Raising a lower bound with dressed operators: one C=N bond and two lone pairs of the molecule C=NC(=N)F with its F–C3–N4–H8 dihedral at 150°

The molecule C₂H₃FN₂ (SMILES C=NC(=N)F, with its heavy atoms numbered from the left), turned about its C3–N4 bond so that the dihedral F–C3–N4–H8 is 150° (from 178°). Bond lengths in Å: C3–N4 1.25. We keep 8 electrons in 6 localized RHF/6-31G orbitals, and freeze the other 30. Filled in the mean field: 1 = σ(C3–N4), 2 = sp(N2), 3 = sp(N4), 4 = π(C3–N4). Empty: 5 = π*(C3–N4), 6 = σ*(C3–N4).

Let a_p and b_p remove an up and a down electron from orbital p, and E_pq = a_p†a_q + b_p†b_q. Then H = Σ h_pq E_pq + ½ Σ (pq|rs) (E_pq E_rs − δ_qr E_ps) is defined by these rounded integrals, with h_pq = h_qp and (pq|rs) = (qp|rs) = (rs|pq). Any others are set to zero. That can drop small repulsion integrals, apart from their mean field, which we add to h. With that and the rounding, this H is only a model of the active space. Energies are in millihartree.
h11 = −4584, h22 = −2748, h33 = −3625, h44 = −3508, h55 = −3119, h66 = −3078, h12 = −21, h13 = −113, h15 = 13, h16 = 275, h23 = 18, h24 = 14, h25 = 85, h26 = −44, h34 = 11, h36 = 132, h45 = 262, h56 = 7
(11|11) = 833, (11|22) = 271, (11|33) = 529, (11|44) = 569, (11|55) = 552, (11|66) = 741, (22|22) = 742, (22|33) = 200, (22|44) = 252, (22|55) = 297, (22|66) = 277, (33|33) = 736, (33|44) = 489, (33|55) = 451, (33|66) = 534, (44|44) = 510, (44|55) = 495, (44|66) = 547, (55|55) = 525, (55|66) = 554, (66|66) = 716
(13|13) = 35, (14|14) = 69, (15|15) = 27, (16|16) = 163, (25|25) = 15, (34|34) = 38, (35|35) = 32, (36|36) = 35, (45|45) = 149, (46|46) = 30, (56|56) = 43
(11|16) = −38, (11|25) = −29, (11|26) = 16, (11|36) = −44, (11|45) = −23, (22|13) = −17, (22|16) = 31, (22|25) = 61, (22|26) = −29, (22|36) = −17, (22|45) = 44, (22|56) = −10, (33|13) = 41, (33|16) = −120, (33|24) = 15, (33|25) = −26, (33|26) = 10, (33|45) = −145, (33|56) = 10, (44|16) = −38, (44|25) = −26, (44|26) = 11, (44|36) = −17, (44|45) = −47, (55|25) = −23, (55|26) = 10, (55|36) = −22, (55|45) = 10, (66|16) = −37, (66|25) = −28, (66|26) = 16, (66|36) = −32, (66|45) = −22
(13|16) = −22, (13|36) = −16, (13|45) = −18, (14|34) = 20, (14|35) = −23, (14|45) = 13, (14|56) = 48, (15|34) = −12, (15|46) = 28, (16|24) = −13, (16|36) = −16, (16|45) = 118, (24|45) = −17, (34|35) = −32, (34|56) = 10, (35|56) = −14, (36|45) = −20

E₀ is the lowest energy of this finite-basis H for 8 electrons with total spin 0. ⟨H⟩ is linear in the moments γ_pq = ⟨E_pq⟩ and Γ(pq|rs) = ⟨E_pq E_rs⟩ − δ_qr γ_ps, the spin-free one- and two-electron reduced density matrices (RDMs). As H is real, we can take the state to be real, with γ_pq = γ_qp and Γ(pq|rs) = Γ(rs|pq) = Γ(qp|sr). Minimizing ⟨H⟩ over all values of the moments that meet a chosen set of necessary conditions is a semidefinite program, and gives a lower bound (the variational 2-RDM method, or bootstrap).

Our operators are the excitations E_pq, the triplet excitations M_pq = √6 b_p†a_q, the singlet pairs S_pq = b_q a_p + b_p a_q, the triplet pairs T_pq = √6 a_q a_p, the hole pairs S† and T†, and c_p = √2 a_p and c†. The square roots only clear fractions. Averaging a state over all directions of its spin leaves γ and Γ unchanged, so we always do so, for trial states too. Then γ and Γ determine the averages of our operators' products, through ⟨a_p†a_q⟩ = γ_pq/2, ⟨a_p†b_r†b_s a_q⟩ = [2Γ(pq|rs) + Γ(ps|rq)]/6 and ⟨a_p†a_r†a_s a_q⟩ = [Γ(pq|rs) − Γ(ps|rq)]/6, and the same with a and b exchanged.

The N-representability conditions that we impose are:
- Sum rules, two for the number of electrons and one for the total spin: Σ γ_pp = 8, Σ_r Γ(pq|rr) = 7γ_pq and Σ_r Γ(pr|rq) = −2γ_pq.
- The square O†O has ⟨O†O⟩ ≥ 0 for every real combination O of the operators in a chosen basis, so that their moment matrix ⟨A†B⟩ is positive semidefinite. It has a block for each type of operator, and the constant 1 counts as type E. Complete blocks give the P (S, T), Q (S†, T†) and G (E, M) conditions.

For a cubic operator O, the three-body terms cancel in the anticommutator {O†, O} = O†O + OO†, which we take as its square. So ⟨{O†, O}⟩ ≥ 0 is one more condition on the same moments (Erdahl). Cubic operators in the basis get blocks of their own, with entries ⟨{A†, B}⟩. The blocks Ec and Ma hold the products E_pq c_r (spin 1/2) and M_pq a_r (spin 3/2), and if complete they give the T2 condition. Sc and Ta hold S_pq c_r (spin 1/2) and T_pq a_r (spin 3/2), and give T1. Not all are independent, as S_pq c_r + S_qr c_p + S_rp c_q = 0.

This H is small enough to diagonalize, so we do that first. To make a trial state, we take the main kets of the exact lowest state, and optimize and round their amplitudes. This trial state, which we don't normalize, gives an upper bound. In its kets, pq creates the singlet pair a_p†b_q† + a_q†b_p†, and pp creates a_p†b_p†.
ψ = 1000|11 22 33 44⟩ − 161|11 22 33 55⟩ − 51|22 33 44 66⟩ − 29|16 22 33 45⟩ − 26|11 22 44 55⟩ + 23|11 22 33 45⟩ + 22|14 22 33 56⟩ − 15|11 22 44 66⟩ − 14|11 22 33 66⟩ + 14|22 33 55 66⟩ + 11|11 22 36 45⟩ − 11|22 33 44 55⟩ + 8|11 24 33 55⟩ − 8|11 33 44 55⟩ − 8|13 22 44 66⟩ − 6|13 22 44 55⟩ + 5|16 22 33 55⟩ + 4|11 25 33 44⟩ + 3|11 22 34 55⟩ + 3|11 22 35 44⟩ + 3|11 22 55 66⟩ + 3|13 22 55 66⟩ − 3|15 22 33 44⟩ − 3|16 22 33 44⟩ + 3|16 22 44 55⟩ − 2|11 22 34 56⟩ + 2|11 22 36 44⟩ − |11 22 36 55⟩ + |11 22 45 66⟩ + |12 33 44 56⟩ − |16 24 33 55⟩ + |22 44 55 66⟩
Its energy is U ≈ −17207.337, and its correlation energy, counted from its first ket, is 54. The orbitals hold 1.99, 2.00, 2.00, 1.94, 0.06 and 0.01 electrons. By the gap we mean U minus the lower bound, and by a gain or loss a rise or fall of the lower bound. We also use E₀ to judge our progress and decide when to stop.

We start with every linear and quadratic operator in the basis. The bound is then −17208.907.

The solver's cost grows with the size of the moment matrix, so here we add dressed operators: fixed combinations of up to 6 terms, each of which takes only one row. To find candidates, we take the matrix that each cubic block would have if it were complete, as 1 − θ times its value at the minimizer plus θ times its value in ψ. We search it for small submatrices with a negative eigenvalue, and round the lowest eigenvectors of the most promising. There are three ways to use each: imposing only its own square, adding it to the basis as one operator, so that it can mix with the others in its block, and adding each of its terms separately. Each way includes the one before. At each step we try each candidate as one operator, and keep the one that gains most. Afterwards we compare the three ways for the winner and a random sample of the others. Choices are made before rounding, and ties or very near ties are broken arbitrarily. Gains, losses and computed bounds follow from the rounded gaps, so a very small gain or loss shows as zero. Moments, matrix entries, weights and other diagnostics are each rounded from unrounded values, so they can disagree in the last digits, or show as zero when small. Numbers are computed in floating point unless they are called proved. Proved bounds are rounded outwards, and the windows between them come from the printed numbers, as do percentages. By the minimizer we mean the optimal moments, taken near their analytic centre if they aren't unique.

The dual solution is a certificate: it writes ⟨H⟩ as the bound plus nonnegative terms, such as weighted squares. A term's slack is its value in ψ, so the slacks add up to the gap and show where the bound, or ψ, falls short. In a tight certificate, an operator's square can therefore have a large weight only if the operator nearly annihilates ψ. A certificate's split into squares isn't unique, so squares that we quote in different places can come from different splits. If a square averages to −v at the minimizer, forcing it up to zero should raise the bound by about kv²/2, where k is its stiffness. A new operator often gains more than that, since it allows other squares too. One extra solve gives the stiffness of every square: 1/k = gᵀ(∇²Φ)⁻¹g, where g is the gradient of that average with respect to the independent moments, and Φ = −μ Σ log det is the interior-point solver's barrier, summed over the blocks and scalar inequalities, at the central path's point with μ = gap/200.

Step 1. The gap is 1.570. We try 12 candidates, and show 5.
Slack in each block or other part of the certificate, leaving out any that rounds to zero: E 1.04, M 0.15, S 0.04, S† 0.15, T† 0.19.
The off-diagonal moments that lower the minimizer's energy most, relative to ψ, are Γ(16|16) = −0.111 (−0.102 in ψ; coefficient 163 in ⟨H⟩, counting every term with this moment), Γ(45|45) = −0.319 (−0.311 in ψ; coefficient 149 in ⟨H⟩), Γ(16|45) = −0.160 (−0.156 in ψ; coefficient 236 in ⟨H⟩) and Γ(16|33) = −0.0178 (−0.0209 in ψ; coefficient −240 in ⟨H⟩).
The minimizer has Γ(15|51) = −0.064 (−0.061 in ψ; coefficient 27 in ⟨H⟩) and Γ(55|55) = 0.057 (0.052 in ψ). For A = M11a4, B = M54a5 and C = M51a6,
⟨{A†, A}⟩ = 3γ11 − 3Γ(11|11) − Γ(11|44) − 2Γ(14|41) = 0.0083
⟨{A†, B}⟩ = Γ(11|55) + 2Γ(15|51) = −0.0092, ⟨{B†, B}⟩ = 3γ55 − Γ(44|55) − 2Γ(45|54) − 3Γ(55|55) = 0.0058
⟨{A†, C}⟩ = −Γ(14|65) − 2Γ(15|64) = 0.0046, ⟨{B†, C}⟩ = Γ(14|65) − Γ(15|64) = −0.0022, ⟨{C†, C}⟩ = 3γ55 − 2Γ(11|55) + Γ(11|66) − Γ(15|51) − Γ(16|61) − 2Γ(55|66) − Γ(56|65) = 0.002
So O = A + 0.9B − 0.6C has ⟨{O†, O}⟩ = −0.0060, against 0.0019 in ψ.
θ | O | ⟨{O†, O}⟩ | in ψ | k | kv²/2 | gain from its square | as one operator | as separate terms
0 | E46c1 + 0.01 E53c1 | −0.0014 | 0.0018 | 18000 | 0.018 | 0.018 | 0.018 | 0.020
0 | M11a4 + 0.9 M54a5 − 0.6 M51a6 | −0.0060 | 0.0019 | 2400 | 0.043 | 0.059 | 0.059 | 0.104
0 | S45c1 − 0.7 S11c6 + 0.4 S35c4 + 0.3 S33c6 − 0.3 S44c6 + 0.2 S55c1 | −0.011 | 0.0059 | 1600 | 0.10 | 0.140 | 0.140 | 0.194
0 | S45c1 − 0.8 S11c6 + 0.4 S33c6 − 0.3 S44c6 + 0.2 S55c1 | −0.0089 | 0.0080 | 1400 | 0.055 | 0.080 | 0.080 | 0.116
0.7 | S66c1 + 0.6 S46c5 − 0.3 S45c6 + 0.1 S44c6 − 0.04 S55c3 + 0.02 S33c1 | −0.0062 | 0.0012 | 3600 | 0.069 | 0.111 | 0.111 | 0.133
We keep S45c1 − 0.7 S11c6 + 0.4 S35c4 + 0.3 S33c6 − 0.3 S44c6 + 0.2 S55c1. Since S55c1 takes an electron from the nearly empty π*(C3–N4), and its adjoint puts an electron into the nearly full σ(C3–N4), both nearly annihilate ψ, and its square averages to only 0.23 there.

Step 2. The gap is 1.430. We try 12 candidates, and show 4.
Terms with most slack, taking at most one from each block: the square of E16 + 0.68 E45 + 0.2 E54 + 0.63 + … with weight 326 has 0.32; the square of S45c1 − 0.7 S11c6 + 0.4 S35c4 + 0.3 S33c6 + … with weight 33 has 0.20; the square of T16† + 0.69 T45† + 0.05 T26† + 0.04 T36† + … with weight 126 has 0.13.
The minimizer has Γ(46|64) = −0.0149 (−0.0136 in ψ; coefficient 30 in ⟨H⟩). For A = E46c1, B = E41c6, C = E65c6 and D = E53c1,
⟨{A†, A}⟩ = 2γ44 − Γ(11|44) + Γ(11|66) + 2Γ(46|64) = −0.0006
⟨{A†, B}⟩ = −γ44 − Γ(14|41) + Γ(16|61) − Γ(46|64) = 0.0019, ⟨{B†, B}⟩ = 2γ44 + Γ(11|66) + 2Γ(14|41) − Γ(44|66) = 0.02
⟨{A†, C}⟩ = −Γ(14|65) = 0.0028, ⟨{B†, C}⟩ = 2Γ(14|65) = −0.006, ⟨{C†, C}⟩ = 2γ66 + Γ(55|66) + 2Γ(56|65) − Γ(66|66) = 0.04
⟨{A†, D}⟩ = 2Γ(35|46) = −0.057, ⟨{B†, D}⟩ = −Γ(35|46) = 0.03, ⟨{C†, D}⟩ = 0, ⟨{D†, D}⟩ = 2γ55 + Γ(11|33) − Γ(11|55) + 2Γ(35|53) = 3.85
So O = A − 0.1B − 0.1C + 0.02D has ⟨{O†, O}⟩ = −0.0019, against 0.0016 in ψ.
θ | O | ⟨{O†, O}⟩ | in ψ | k | kv²/2 | gain from its square | as one operator | as separate terms
0.7 | E46c1 − 0.1 E41c6 − 0.1 E65c6 + 0.05 E16c4 + 0.01 E53c1 + 0.01 E64c1 | −0.0019 | 0.00045 | 49000 | 0.088 | 0.113 | 0.113 | 0.153
0 | E46c1 − 0.1 E41c6 − 0.1 E65c6 + 0.02 E53c1 | −0.0019 | 0.0016 | 40000 | 0.072 | 0.084 | 0.084 | 0.102
0 | M11a6 − 0.9 M55a6 + 0.2 M54a5 − 0.1 M43a5 + 0.02 M45a6 | −0.0069 | 0.0015 | 2800 | 0.067 | 0.108 | 0.108 | 0.116
0.7 | M11a6 − 0.8 M55a6 − 0.4 M33a6 + 0.4 M34a5 + 0.1 M54a6 + 0.01 M61a3 | −0.0071 | 0.00061 | 3600 | 0.091 | 0.137 | 0.137 | 0.140
We keep M11a6 − 0.8 M55a6 − 0.4 M33a6 + 0.4 M34a5 + 0.1 M54a6 + 0.01 M61a3. Since M34a5 puts an electron into the nearly full sp(N4), and its adjoint puts an electron into the nearly full π(C3–N4), both nearly annihilate ψ, and its square averages to only 0.0081 there.

Step 3. The gap is 1.293. We try 13 candidates, and show 5.
The minimizer has Γ(46|64) = −0.0147 (−0.0136 in ψ; coefficient 30 in ⟨H⟩). For A = E46c1, B = E53c1 and C = E64c1,
⟨{A†, A}⟩ = 2γ44 − Γ(11|44) + Γ(11|66) + 2Γ(46|64) = 0.0003
⟨{A†, B}⟩ = 2Γ(35|46) = −0.052, ⟨{B†, B}⟩ = 2γ55 + Γ(11|33) − Γ(11|55) + 2Γ(35|53) = 3.85
⟨{A†, C}⟩ = 2Γ(46|46) = −0.039, ⟨{B†, C}⟩ = 2Γ(35|64) = 0.00, ⟨{C†, C}⟩ = 2γ66 + Γ(11|44) − Γ(11|66) + 2Γ(46|64) = 3.85
So O = A + 0.01B + 0.01C has ⟨{O†, O}⟩ = −0.00075, against 0.0010 in ψ.
θ | O | ⟨{O†, O}⟩ | in ψ | k | kv²/2 | gain from its square | as one operator | as separate terms
0 | E46c1 + 0.01 E53c1 + 0.01 E64c1 | −0.00075 | 0.0010 | 53000 | 0.015 | 0.020 | 0.020 | 0.023
0 | M41a4 − 0.9 M11a6 − 0.4 M34a5 + 0.3 M41a5 − 0.2 M54a6 | −0.0028 | 0.0050 | 1700 | 0.007 | 0.007 | 0.033 | 0.036
0.7 | M34a5 − 0.6 M13a6 + 0.6 M31a6 − 0.043 M61a3 + 0.04 M53a4 − 0.005 M51a4 | −0.0013 | 0.00032 | 22000 | 0.019 | 0.027 | 0.036 | 0.061
0.7 | S66c1 − 0.3 S45c6 + 0.02 S33c1 + 0.01 S11c3 − 0.006 S55c6 − 0.004 S66c5 | −0.0032 | 0.00050 | 13000 | 0.067 | 0.065 | 0.067 | 0.118
0 | S11c6 + 0.3 S16c3 + 0.2 S14c5 − 0.2 S33c6 | −0.0028 | 0.0012 | 32000 | 0.13 | 0.152 | 0.282 | 0.311
We keep S11c6 + 0.3 S16c3 + 0.2 S14c5 − 0.2 S33c6.

Step 4. The gap is 1.011. We try 13 candidates, and show 5.
Terms with most slack: the square of E16 + 0.65 E45 − 0.24 E33 + 0.86 + … with weight 325 has 0.30; the square of S11c6 − 0.3 S45c1 − 0.25 S33c6 + 0.24 S16c3 + … with weight 104 has 0.10; the square of S11† + 0.66 S14† − 0.53 S13† − 0.28 S36† + … with weight 54 has 0.06.
The minimizer has Γ(11|55) = 0.1177 (0.1143 in ψ) and Γ(14|15) = −0.0006 (0.0005 in ψ; coefficient 0 in ⟨H⟩). For A = M14a5, B = M41a4, C = M61a6 and D = M41a5,
⟨{A†, A}⟩ = 3γ11 − 2Γ(11|44) − 2Γ(11|55) − Γ(14|41) − Γ(15|51) + Γ(44|55) − Γ(45|54) = 0.0017
⟨{A†, B}⟩ = 3Γ(14|15) = −0.0019, ⟨{B†, B}⟩ = 3γ44 − Γ(11|44) − 2Γ(14|41) − 3Γ(44|44) = 0.0146
⟨{A†, C}⟩ = 0, ⟨{B†, C}⟩ = −Γ(44|66) − 2Γ(46|64) = 0.0089, ⟨{C†, C}⟩ = 3γ66 − Γ(11|66) − 2Γ(16|61) − 3Γ(66|66) = 0.0076
⟨{A†, D}⟩ = −3Γ(14|14) = −0.0099, ⟨{B†, D}⟩ = Γ(11|45) − Γ(14|51) − 3Γ(44|45) = −0.0256, ⟨{C†, D}⟩ = −Γ(45|66) − 2Γ(46|65) = −0.0016, ⟨{D†, D}⟩ = 3γ44 − 2Γ(11|44) + Γ(11|55) − Γ(14|41) − Γ(15|51) − 2Γ(44|55) − Γ(45|54) = 0.171
So O = A + 0.8B − 0.8C + 0.2D has ⟨{O†, O}⟩ = −0.0033, against 0.0028 in ψ.
θ | O | ⟨{O†, O}⟩ | in ψ | k | kv²/2 | gain from its square | as one operator | as separate terms
0 | M61a6 − 0.9 M14a5 − 0.9 M41a4 − 0.3 M63a6 − 0.2 M41a5 | −0.0056 | 0.0022 | 1900 | 0.030 | 0.032 | 0.033 | 0.063
0 | M14a5 + 0.8 M41a4 − 0.8 M61a6 + 0.2 M41a5 | −0.0033 | 0.0028 | 2400 | 0.013 | 0.014 | 0.014 | 0.038
0 | S46c5 − 0.8 S11c6 + 0.7 S13c6 − 0.5 S45c6 + 0.2 S44c6 + 0.1 S55c1 | −0.0061 | 0.0058 | 1100 | 0.020 | 0.021 | 0.035 | 0.088
0 | S46c5 − 0.6 S11c6 + 0.5 S13c6 + 0.1 S44c6 | −0.0033 | 0.0015 | 7100 | 0.039 | 0.037 | 0.040 | 0.072
0.7 | S46c5 − 0.4 S11c6 + 0.3 S13c6 + 0.1 S44c6 − 0.03 S55c3 | −0.0027 | 0.00056 | 12000 | 0.044 | 0.044 | 0.048 | 0.078
We keep S46c5 − 0.4 S11c6 + 0.3 S13c6 + 0.1 S44c6 − 0.03 S55c3.

Step 5. The gap is 0.963. We try 9 candidates, and show 5.
The minimizer has Γ(55|55) = 0.0539 (0.0525 in ψ) and Γ(45|56) = 0.0024 (0.0006 in ψ; coefficient 0 in ⟨H⟩). For A = M54a5, B = M11a6, C = M55a6 and D = M61a5,
⟨{A†, A}⟩ = 3γ55 − Γ(44|55) − 2Γ(45|54) − 3Γ(55|55) = 0.00612
⟨{A†, B}⟩ = 0, ⟨{B†, B}⟩ = 3γ11 − 3Γ(11|11) − Γ(11|66) − 2Γ(16|61) = 0.0057
⟨{A†, C}⟩ = 2Γ(45|56) + Γ(46|55) = 0.00518, ⟨{B†, C}⟩ = −Γ(11|55) − 2Γ(15|51) = 0.0073, ⟨{C†, C}⟩ = 3γ55 − 3Γ(55|55) − Γ(55|66) − 2Γ(56|65) = 0.0154
⟨{A†, D}⟩ = −2Γ(14|56) − Γ(16|54) = 0.0275, ⟨{B†, D}⟩ = −3Γ(16|56) = −0.0026, ⟨{C†, D}⟩ = 3Γ(16|56) = 0.0026, ⟨{D†, D}⟩ = 3γ66 + Γ(11|55) − 2Γ(11|66) − Γ(15|51) − Γ(16|61) − 2Γ(55|66) − Γ(56|65) = 0.178
So O = A + 0.6B − 0.6C − 0.14D has ⟨{O†, O}⟩ = −0.0011, against 0.0029 in ψ.
θ | O | ⟨{O†, O}⟩ | in ψ | k | kv²/2 | gain from its square | as one operator | as separate terms
0 | M54a5 + 0.7 M11a6 − 0.7 M55a6 + 0.1 M54a6 − 0.1 M61a5 | −0.0020 | 0.0025 | 1300 | 0.003 | 0.002 | 0.012 | 0.022
0 | M54a5 + 0.6 M11a6 − 0.6 M55a6 − 0.14 M61a5 | −0.0011 | 0.0029 | 1700 | 0.001 | 0.001 | 0.010 | 0.022
0 | S66c1 − 0.24 S45c6 + 0.02 S33c1 + 0.01 S11c3 − 0.01 S55c6 − 0.01 S66c5 | −0.0010 | 0.0011 | 15000 | 0.008 | 0.009 | 0.013 | 0.049
0 | S66c1 − 0.2 S45c6 + 0.02 S33c1 + 0.01 S11c3 − 0.01 S66c5 | −0.0010 | 0.0013 | 15000 | 0.008 | 0.008 | 0.016 | 0.045
0 | S11c6 + 0.6 S14c5 − 0.6 S36c1 − 0.4 S33c6 + 0.16 S44c6 | −0.00052 | 0.0027 | 18000 | 0.002 | 0.003 | 0.033 | 0.066
We keep S11c6 + 0.6 S14c5 − 0.6 S36c1 − 0.4 S33c6 + 0.16 S44c6.

Step 6. The gap is 0.930. We try 7 candidates, and show 6.
Slack by part: E 0.45, M 0.09, S 0.03, S† 0.08, T† 0.10, Ma 0.04, Sc 0.14.
The minimizer has Γ(55|55) = 0.0537 (0.0525 in ψ) and Γ(45|56) = 0.0025 (0.0006 in ψ; coefficient 0 in ⟨H⟩). For A = M54a5, B = M11a6, C = M55a6 and D = M61a5,
⟨{A†, A}⟩ = 3γ55 − Γ(44|55) − 2Γ(45|54) − 3Γ(55|55) = 0.00635
⟨{A†, B}⟩ = 0, ⟨{B†, B}⟩ = 3γ11 − 3Γ(11|11) − Γ(11|66) − 2Γ(16|61) = 0.0059
⟨{A†, C}⟩ = 2Γ(45|56) + Γ(46|55) = 0.00538, ⟨{B†, C}⟩ = −Γ(11|55) − 2Γ(15|51) = 0.0074, ⟨{C†, C}⟩ = 3γ55 − 3Γ(55|55) − Γ(55|66) − 2Γ(56|65) = 0.0155
⟨{A†, D}⟩ = −2Γ(14|56) − Γ(16|54) = 0.0277, ⟨{B†, D}⟩ = −3Γ(16|56) = −0.0028, ⟨{C†, D}⟩ = 3Γ(16|56) = 0.0028, ⟨{D†, D}⟩ = 3γ66 + Γ(11|55) − 2Γ(11|66) − Γ(15|51) − Γ(16|61) − 2Γ(55|66) − Γ(56|65) = 0.178
So O = A + 0.6B − 0.6C − 0.14D has ⟨{O†, O}⟩ = −0.0011, against 0.0029 in ψ.
θ | O | ⟨{O†, O}⟩ | in ψ | k | kv²/2 | gain from its square | as one operator | as separate terms
0 | M54a5 + 0.6 M11a6 − 0.6 M55a6 − 0.14 M61a5 | −0.0011 | 0.0029 | 1600 | 0.001 | 0.001 | 0.010 | 0.024
0 | M54a5 + 0.8 M11a6 − 0.8 M55a6 − 0.1 M61a5 + 0.02 M45a6 | −0.0027 | 0.0026 | 940 | 0.003 | 0.004 | 0.014 | 0.025
0 | M55a6 − 0.9 M11a6 − 0.6 M54a5 − 0.4 M51a5 − 0.3 M54a6 | −0.0021 | 0.0041 | 1400 | 0.003 | 0.004 | 0.030 | 0.049
0 | M54a5 − 0.8 M55a6 + 0.7 M11a6 + 0.1 M54a6 − 0.1 M61a5 | −0.0023 | 0.0029 | 970 | 0.003 | 0.003 | 0.012 | 0.024
0 | S66c1 − 0.3 S45c6 + 0.02 S33c1 + 0.01 S11c3 − 0.01 S55c6 − 0.01 S66c5 | −0.0010 | 0.00094 | 13000 | 0.007 | 0.008 | 0.016 | 0.033
0 | S46c5 − 0.2 S35c4 + 0.2 S44c5 − 0.2 S45c1 + 0.14 S44c6 | −0.00033 | 0.00088 | 12000 | 0.001 | 0.001 | 0.020 | 0.047
We keep M55a6 − 0.9 M11a6 − 0.6 M54a5 − 0.4 M51a5 − 0.3 M54a6.

Step 7. The gap is 0.900. We try 6 candidates, and show 5.
θ | O | ⟨{O†, O}⟩ | in ψ | k | kv²/2 | gain from its square | as one operator | as separate terms
0 | M31a6 + 0.8 M34a5 + 0.4 M61a6 − 0.3 M41a4 + 0.02 M53a4 − 0.02 M61a3 | −0.00016 | 0.0019 | 5100 | <0.001 | 0.000 | 0.001 | 0.012
0 | M61a6 − 0.7 M41a4 − 0.4 M63a6 + 0.2 M43a4 − 0.1 M41a5 | −0.00082 | 0.0012 | 8500 | 0.003 | 0.004 | 0.006 | 0.017
0 | M44a5 + 0.8 M65a6 + 0.2 M13a5 − 0.2 M54a5 + 0.1 M31a5 | −0.00062 | 0.00058 | 6700 | 0.001 | 0.002 | 0.003 | 0.004
0 | S66c1 − 0.3 S45c6 − 0.2 S45c1 + 0.1 S44c6 + 0.02 S33c1 + 0.01 S11c3 | −0.00064 | 0.0010 | 9500 | 0.002 | 0.003 | 0.007 | 0.015
0 | S46c5 − 0.23 S45c1 − 0.2 S35c4 + 0.14 S44c6 − 0.06 S14c6 | −0.00010 | 0.00065 | 26000 | <0.001 | 0.001 | 0.023 | 0.042
We keep S46c5 − 0.23 S45c1 − 0.2 S35c4 + 0.14 S44c6 − 0.06 S14c6.

Step 8. The gap is 0.877. We try 6 candidates, and show 5.
The minimizer has Γ(16|63) = −0.0058 (−0.0048 in ψ; coefficient −32 in ⟨H⟩) and Γ(11|55) = 0.118 (0.114 in ψ). For A = M65a6, B = M11a5, C = M13a5 and D = M31a5,
⟨{A†, A}⟩ = 3γ66 − Γ(55|66) − 2Γ(56|65) − 3Γ(66|66) = 0.01288
⟨{A†, B}⟩ = Γ(11|66) + 2Γ(16|61) = 0.01843, ⟨{B†, B}⟩ = 3γ11 − 3Γ(11|11) − Γ(11|55) − 2Γ(15|51) = 0.03118
⟨{A†, C}⟩ = Γ(13|66) + 2Γ(16|63) = −0.00684, ⟨{B†, C}⟩ = −3Γ(11|13) + Γ(13|55) − Γ(15|53) = −0.00533, ⟨{C†, C}⟩ = 3γ11 − 2Γ(11|33) − 2Γ(11|55) − Γ(13|31) − Γ(15|51) + Γ(33|55) − Γ(35|53) = 0.0196
⟨{A†, D}⟩ = Γ(13|66) + 2Γ(16|63) = −0.00684, ⟨{B†, D}⟩ = 3γ13 − 3Γ(11|13) − 2Γ(13|55) − Γ(15|53) = −0.00268, ⟨{C†, D}⟩ = −3Γ(13|13) = −0.0076, ⟨{D†, D}⟩ = 3γ33 − 2Γ(11|33) + Γ(11|55) − Γ(13|31) − Γ(15|51) − 2Γ(33|55) − Γ(35|53) = 0.0358
So O = A − 0.5B + 0.3C + 0.2D has ⟨{O†, O}⟩ = −0.00018, against 0.00037 in ψ.
θ | O | ⟨{O†, O}⟩ | in ψ | k | kv²/2 | gain from its square | as one operator | as separate terms
0 | M41a4 − 0.57 M54a6 − 0.2 M43a4 + 0.15 M41a5 + 0.06 M45a6 + 0.05 M41a2 | −0.00055 | 0.0011 | 16000 | 0.002 | 0.004 | 0.008 | 0.032
0 | M65a6 − 0.5 M11a5 + 0.3 M13a5 + 0.2 M31a5 | −0.00018 | 0.00037 | 33000 | 0.001 | 0.001 | 0.001 | 0.002
0 | M33a5 + 0.3 M13a5 + 0.26 M31a5 − 0.2 M44a5 − 0.03 M43a5 | −0.00018 | 0.00060 | 29000 | <0.001 | 0.001 | 0.001 | 0.005
0 | M65a6 − 0.8 M33a5 − 0.6 M11a5 | −0.00011 | 0.00014 | 47000 | <0.001 | 0.000 | 0.000 | 0.001
0 | S46c5 − 0.25 S55c3 + 0.2 S34c5 − 0.03 S44c3 + 0.03 S55c1 − 0.013 S55c6 | −0.00026 | 0.00061 | 18000 | 0.001 | 0.000 | 0.009 | 0.054
We keep S46c5 − 0.25 S55c3 + 0.2 S34c5 − 0.03 S44c3 + 0.03 S55c1 − 0.013 S55c6. To see why S46c5 and S55c6 go together, note that (S46c5)†|11 22 33 45⟩ = 0.5 (S55c6)†|11 22 33 44⟩. These kets have amplitudes 23 and 1000 in ψ, so they cancel in the adjoint of S46c5 − 0.011 S55c6. Its square averages to 0.00054 in ψ, against 0.0016 for S46c5 alone.

Step 9. The gap is 0.868. We try 6 candidates, and show 5.
The minimizer has Γ(33|55) = 0.1233 (0.1199 in ψ) and Γ(13|33) = 0.0036 (0.0030 in ψ; coefficient 82 in ⟨H⟩). For A = M33a5, B = M13a5, C = M31a5 and D = M43a6,
⟨{A†, A}⟩ = 3γ33 − 3Γ(33|33) − Γ(33|55) − 2Γ(35|53) = 0.00285
⟨{A†, B}⟩ = 3γ13 − 3Γ(13|33) − 2Γ(13|55) − Γ(15|53) = −0.00386, ⟨{B†, B}⟩ = 3γ11 − 2Γ(11|33) − 2Γ(11|55) − Γ(13|31) − Γ(15|51) + Γ(33|55) − Γ(35|53) = 0.0195
⟨{A†, C}⟩ = −3Γ(13|33) + Γ(13|55) − Γ(15|53) = −0.00654, ⟨{B†, C}⟩ = −3Γ(13|13) = −0.0074, ⟨{C†, C}⟩ = 3γ33 − 2Γ(11|33) + Γ(11|55) − Γ(13|31) − Γ(15|51) − 2Γ(33|55) − Γ(35|53) = 0.0361
⟨{A†, D}⟩ = −2Γ(34|65) − Γ(35|64) = −0.00486, ⟨{B†, D}⟩ = −2Γ(14|65) − Γ(15|64) = 0.0069, ⟨{C†, D}⟩ = 0, ⟨{D†, D}⟩ = 3γ44 − 2Γ(33|44) + Γ(33|66) − Γ(34|43) − Γ(36|63) − 2Γ(44|66) − Γ(46|64) = 0.0208
So O = A + 0.2B + 0.2C + 0.2D has ⟨{O†, O}⟩ = −0.00024, against 0.00030 in ψ.
θ | O | ⟨{O†, O}⟩ | in ψ | k | kv²/2 | gain from its square | as one operator | as separate terms
0 | M41a5 + M44a6 − 0.6 M31a6 − 0.3 M13a6 − 0.11 M51a4 + 0.03 M45a6 | −0.00088 | 0.0019 | 9400 | 0.004 | 0.006 | 0.015 | 0.021
0 | M33a5 + 0.24 M31a5 + 0.2 M13a5 + 0.2 M43a6 − 0.2 M44a5 | −0.00039 | 0.00028 | 32000 | 0.002 | 0.004 | 0.005 | 0.008
0 | M33a5 + 0.2 M13a5 + 0.2 M31a5 + 0.2 M43a6 | −0.00024 | 0.00030 | 43000 | 0.001 | 0.003 | 0.003 | 0.005
0 | M33a5 + 0.3 M13a5 + 0.2 M31a5 + 0.15 M65a6 − 0.04 M34a6 | −0.00010 | 0.00051 | 37000 | <0.001 | 0.001 | 0.002 | 0.002
0 | S45c6 − 0.77 S55c1 − 0.084 S44c1 + 0.03 S55c6 − 0.018 S33c1 − 0.015 S44c3 | −0.00022 | 0.0021 | 13000 | <0.001 | 0.001 | 0.011 | 0.056
We keep M41a5 + M44a6 − 0.6 M31a6 − 0.3 M13a6 − 0.11 M51a4 + 0.03 M45a6. Note that M41a5|11 22 33 55⟩ = −M51a4|11 22 33 44⟩. These kets have amplitudes −161 and 1000 in ψ, so they cancel in M41a5 − 0.16 M51a4. Its square averages to 0.015 in ψ, against 0.17 for M41a5 alone.

Step 10. The gap is 0.853. We try 6 candidates, and show 5.
θ | O | ⟨{O†, O}⟩ | in ψ | k | kv²/2 | gain from its square | as one operator | as separate terms
0 | M65a6 − 0.5 M11a5 + 0.3 M13a5 + 0.2 M31a5 | −0.00020 | 0.00037 | 38000 | 0.001 | 0.002 | 0.003 | 0.006
0 | M22a4 − 0.06 M32a4 − 0.03 M12a5 + 0.006 M52a4 | −0.000015 | 0.000077 | 110000 | <0.001 | 0.000 | 0.002 | 0.003
0 | M65a6 − 0.5 M11a5 + 0.2 M13a5 + 0.2 M31a5 + 0.1 M43a6 | −0.00032 | 0.00018 | 38000 | 0.002 | 0.004 | 0.005 | 0.010
0 | S55c3 − 0.65 S66c3 + 0.16 S44c3 − 0.03 S11c3 + 0.02 S24c3 + 0.01 S22c3 | −0.0018 | 0.0025 | 2200 | 0.004 | 0.005 | 0.011 | 0.027
0 | S55c3 − 0.7 S66c3 + 0.16 S44c3 − 0.03 S11c3 + 0.02 S24c3 | −0.0011 | 0.0028 | 1900 | 0.001 | 0.002 | 0.008 | 0.023
We keep S55c3 − 0.65 S66c3 + 0.16 S44c3 − 0.03 S11c3 + 0.02 S24c3 + 0.01 S22c3. Note that S55c3|11 22 33 55⟩ = S44c3|11 22 33 44⟩. These kets have amplitudes −161 and 1000 in ψ, so they cancel in S55c3 + 0.16 S44c3. Its square averages to 0.0055 in ψ, against 0.21 for S55c3 alone.

Step 11. The gap is 0.842. We try 6 candidates, and show 4.
θ | O | ⟨{O†, O}⟩ | in ψ | k | kv²/2 | gain from its square | as one operator | as separate terms
0 | M64a6 + 0.31 M61a5 − 0.17 M11a5 − 0.09 M63a5 − 0.035 M15a6 + 0.011 M35a6 | −0.000053 | 0.00070 | 31000 | <0.001 | 0.000 | 0.004 | 0.027
0 | M61a6 − 0.7 M41a4 + 0.6 M11a6 − 0.3 M63a6 − 0.2 M41a5 | −0.00072 | 0.0015 | 7900 | 0.002 | 0.003 | 0.006 | 0.013
0 | M54a5 + 0.7 M11a4 − 0.2 M34a5 − 0.1 M11a5 − 0.07 M41a5 | −0.00030 | 0.0012 | 5800 | <0.001 | 0.001 | 0.004 | 0.017
0 | S15c6 − 0.9 S56c3 − 0.2 S56c1 − 0.08 S14c3 − 0.01 S33c4 − 0.006 S55c6 | −0.0010 | 0.0012 | 8000 | 0.004 | 0.009 | 0.012 | 0.026
We keep S15c6 − 0.9 S56c3 − 0.2 S56c1 − 0.08 S14c3 − 0.01 S33c4 − 0.006 S55c6. Note that S56c3|14 22 33 56⟩ = −2 S14c3|11 22 33 44⟩ and S56c3|16 22 33 45⟩ = S14c3|11 22 33 44⟩. In ψ, |14 22 33 56⟩, |16 22 33 45⟩ and |11 22 33 44⟩ have amplitudes 22, −29 and 1000, so they cancel in S56c3 + 0.073 S14c3. Its square averages to 0.0014 in ψ, against 0.022 for S56c3 alone.

Step 12. The gap is 0.830. We try 3 candidates.
θ | O | ⟨{O†, O}⟩ | in ψ | k | kv²/2 | gain from its square | as one operator | as separate terms
0 | M22a4 − 0.06 M32a4 − 0.03 M12a5 + 0.006 M52a4 | −0.000034 | 0.000077 | 100000 | <0.001 | 0.000 | 0.002 | 0.003
0 | M55a6 − 0.58 M41a5 − 0.3 M34a5 + 0.3 M51a6 + 0.067 M51a4 − 0.027 M45a6 | −0.000092 | 0.0010 | 15000 | <0.001 | 0.000 | 0.008 | 0.027
0 | S66c1 − 0.34 S45c6 − 0.2 S45c1 + 0.1 S44c6 + 0.02 S33c1 + 0.01 S11c3 | −0.00055 | 0.00090 | 12000 | 0.002 | 0.002 | 0.005 | 0.031
We keep M55a6 − 0.58 M41a5 − 0.3 M34a5 + 0.3 M51a6 + 0.067 M51a4 − 0.027 M45a6.

Step 13. The gap is 0.822. We try 3 candidates.
θ | O | ⟨{O†, O}⟩ | in ψ | k | kv²/2 | gain from its square | as one operator | as separate terms
0 | M64a6 − 0.33 M65a6 + 0.32 M61a5 − 0.1 M63a5 − 0.035 M15a6 + 0.01 M35a6 | −0.00014 | 0.00063 | 27000 | <0.001 | 0.000 | 0.003 | 0.020
0 | M61a6 + 0.7 M11a6 − 0.7 M41a4 − 0.3 M63a6 − 0.2 M41a5 | −0.00068 | 0.0017 | 7700 | 0.002 | 0.002 | 0.007 | 0.014
0 | S66c1 + 0.5 S56c4 + 0.3 S66c3 + 0.22 S45c6 + 0.02 S11c3 + 0.02 S33c1 | −0.00057 | 0.00080 | 20000 | 0.003 | 0.005 | 0.015 | 0.044
We keep S66c1 + 0.5 S56c4 + 0.3 S66c3 + 0.22 S45c6 + 0.02 S11c3 + 0.02 S33c1. Note that S66c1|11 22 44 66⟩ = S33c1|11 22 33 44⟩. These kets have amplitudes −15 and 1000 in ψ, so they cancel in S66c1 + 0.015 S33c1. Its square averages to 0.0034 in ψ, against 0.0052 for S66c1 alone.

Step 14. The gap is 0.807. We try 5 candidates, and show 4.
θ | O | ⟨{O†, O}⟩ | in ψ | k | kv²/2 | gain from its square | as one operator | as separate terms
0 | M65a6 − 0.5 M11a5 + 0.3 M13a5 + 0.2 M31a5 | −0.00032 | 0.00037 | 52000 | 0.003 | 0.005 | 0.007 | 0.010
0 | M61a6 − 0.7 M41a4 + 0.6 M11a6 − 0.3 M63a6 − 0.2 M41a5 | −0.00071 | 0.0015 | 11000 | 0.003 | 0.005 | 0.012 | 0.018
0 | M64a6 + 0.32 M61a5 − 0.3 M65a6 − 0.1 M63a5 − 0.035 M15a6 + 0.01 M35a6 | −0.00026 | 0.00061 | 33000 | 0.001 | 0.002 | 0.004 | 0.020
0 | M65a6 − 0.6 M11a5 + 0.3 M13a5 + 0.3 M41a6 + 0.2 M31a5 | −0.00048 | 0.00028 | 50000 | 0.006 | 0.010 | 0.011 | 0.020
We keep M61a6 − 0.7 M41a4 + 0.6 M11a6 − 0.3 M63a6 − 0.2 M41a5.

Step 15. The gap is 0.795. We try 5 candidates, and show 4.
θ | O | ⟨{O†, O}⟩ | in ψ | k | kv²/2 | gain from its square | as one operator | as separate terms
0 | M22a4 − 0.05 M32a4 − 0.04 M12a5 − 0.03 M11a2 − 0.02 M52a5 + 0.006 M52a4 | −0.000039 | 0.000074 | 130000 | <0.001 | 0.000 | 0.002 | 0.003
0 | M22a4 − 0.05 M32a4 − 0.04 M12a5 − 0.03 M11a2 + 0.006 M52a4 | −0.000029 | 0.000077 | 120000 | <0.001 | 0.000 | 0.001 | 0.003
0 | M65a6 − 0.55 M11a5 + 0.2 M13a5 − 0.1 M34a6 | −0.00032 | 0.00038 | 56000 | 0.003 | 0.003 | 0.005 | 0.010
0 | S66c1 − 0.33 S45c6 − 0.13 S66c3 + 0.016 S33c1 − 0.01 S66c5 − 0.008 S55c6 | −0.00012 | 0.00074 | 23000 | <0.001 | 0.000 | 0.011 | 0.033
We keep S66c1 − 0.33 S45c6 − 0.13 S66c3 + 0.016 S33c1 − 0.01 S66c5 − 0.008 S55c6.

Step 16. The gap is 0.784. We try 5 candidates.
θ | O | ⟨{O†, O}⟩ | in ψ | k | kv²/2 | gain from its square | as one operator | as separate terms
0 | M22a4 − 0.05 M32a4 − 0.03 M11a2 − 0.03 M12a5 − 0.02 M52a5 + 0.006 M52a4 | −0.000056 | 0.000062 | 130000 | <0.001 | 0.001 | 0.002 | 0.004
0 | M22a4 − 0.05 M32a4 − 0.03 M12a5 + 0.005 M52a4 | −0.000031 | 0.000050 | 130000 | <0.001 | 0.000 | 0.001 | 0.003
0 | M33a5 + 0.3 M13a5 + 0.3 M31a5 + 0.2 M43a6 + 0.2 M65a6 | −0.00032 | 0.00042 | 39000 | 0.002 | 0.003 | 0.008 | 0.013
0 | M33a5 + 0.2 M13a5 + 0.2 M31a5 + 0.17 M43a6 | −0.000061 | 0.00025 | 57000 | <0.001 | 0.000 | 0.005 | 0.009
0 | M61a6 − 0.4 M41a4 − 0.3 M63a6 − 0.08 M54a6 − 0.05 M41a5 | −0.000045 | 0.00087 | 92000 | <0.001 | 0.000 | 0.009 | 0.015
We keep M61a6 − 0.4 M41a4 − 0.3 M63a6 − 0.08 M54a6 − 0.05 M41a5.

Step 17. The gap is 0.775. We try 2 candidates.
θ | O | ⟨{O†, O}⟩ | in ψ | k | kv²/2 | gain from its square | as one operator | as separate terms
0 | M34a5 − 0.7 M13a6 + 0.5 M31a6 + 0.25 M43a5 − 0.04 M61a3 − 0.01 M51a4 | −0.00047 | 0.00055 | 31000 | 0.003 | 0.007 | 0.036 | 0.068
0 | M34a5 − 0.7 M13a6 + 0.5 M31a6 + 0.25 M43a5 − 0.043 M61a3 | −0.00023 | 0.00066 | 29000 | 0.001 | 0.001 | 0.026 | 0.058
We keep M34a5 − 0.7 M13a6 + 0.5 M31a6 + 0.25 M43a5 − 0.04 M61a3 − 0.01 M51a4.

Step 18. The gap is 0.739. We try 3 candidates.
θ | O | ⟨{O†, O}⟩ | in ψ | k | kv²/2 | gain from its square | as one operator | as separate terms
0 | M41a5 − 0.7 M55a6 + 0.6 M44a6 − 0.11 M51a4 + 0.03 M45a6 − 0.02 M53a4 | −0.00033 | 0.0013 | 24000 | 0.001 | 0.001 | 0.014 | 0.045
0 | M65a6 − 0.6 M11a5 + 0.57 M41a6 + 0.3 M13a5 + 0.27 M31a5 | −0.00038 | 0.00039 | 43000 | 0.003 | 0.005 | 0.006 | 0.017
0 | M33a5 + 0.5 M41a6 + 0.3 M13a5 + 0.3 M31a5 | −0.000071 | 0.00036 | 48000 | <0.001 | 0.000 | 0.003 | 0.011
We keep M41a5 − 0.7 M55a6 + 0.6 M44a6 − 0.11 M51a4 + 0.03 M45a6 − 0.02 M53a4.

With 18 dressed operators, the bound is −17208.062 and the gap is 0.725. We stop here to keep the program small. The operators' squares alone would leave a gap of 0.948, and their separate terms (50 operators) would leave 0.567.
For comparison, a greedy search with up to 18 plain operators, which also adds many operators at once and prunes them, picks these, with the gap after each: S11c6, S33c6, S35c4, S44c1, S44c6, S45c1 and S55c6 → 1.235; S16c3 → 1.141; M11a6, M34a5, M44a6, M45a6 and M61a3 → 0.918; S46c5 → 0.885; S14c5 → 0.841; M15a6 → 0.809; M55a6 → 0.780; S44c3 → 0.765.

Completing every cubic block would leave a gap of 0.052.

The sum-of-squares certificate for the conditions that we chose, rounded to rational numbers and verified in exact arithmetic, proves E₀ ≥ −17208.063. These are some of its main squares:
weight | operator | slack
654 | E16 + 0.29 E45 − 0.18 E33 + 0.72 + … | 0.21
250 | S14† − 0.12 S35† + 0.09 S34† + 0.07 S56† + … | 0.04
118 | S11† + 0.11 S44† − 0.08 S24† + 0.07 S26† + … | 0.02
69 | E56 − 0.86 E14 + 0.54 E41 − 0.46 E65 + … | 0.03
38 | S66 + 0.84 S55 + 0.15 S44 − 0.06 S36 + … | 0.03
19 | M11 + 0.94 M44 + 0.93 M55 + 0.9 M66 + … | 0.01

With the trial state, we have proved −17208.063 ≤ E₀ ≤ −17207.337, a window of 0.726, or 1.3% of ψ's correlation energy. Our earlier diagonalization gave E₀ ≈ −17207.373, so the lower bound is off by 0.690 and the upper by 0.036.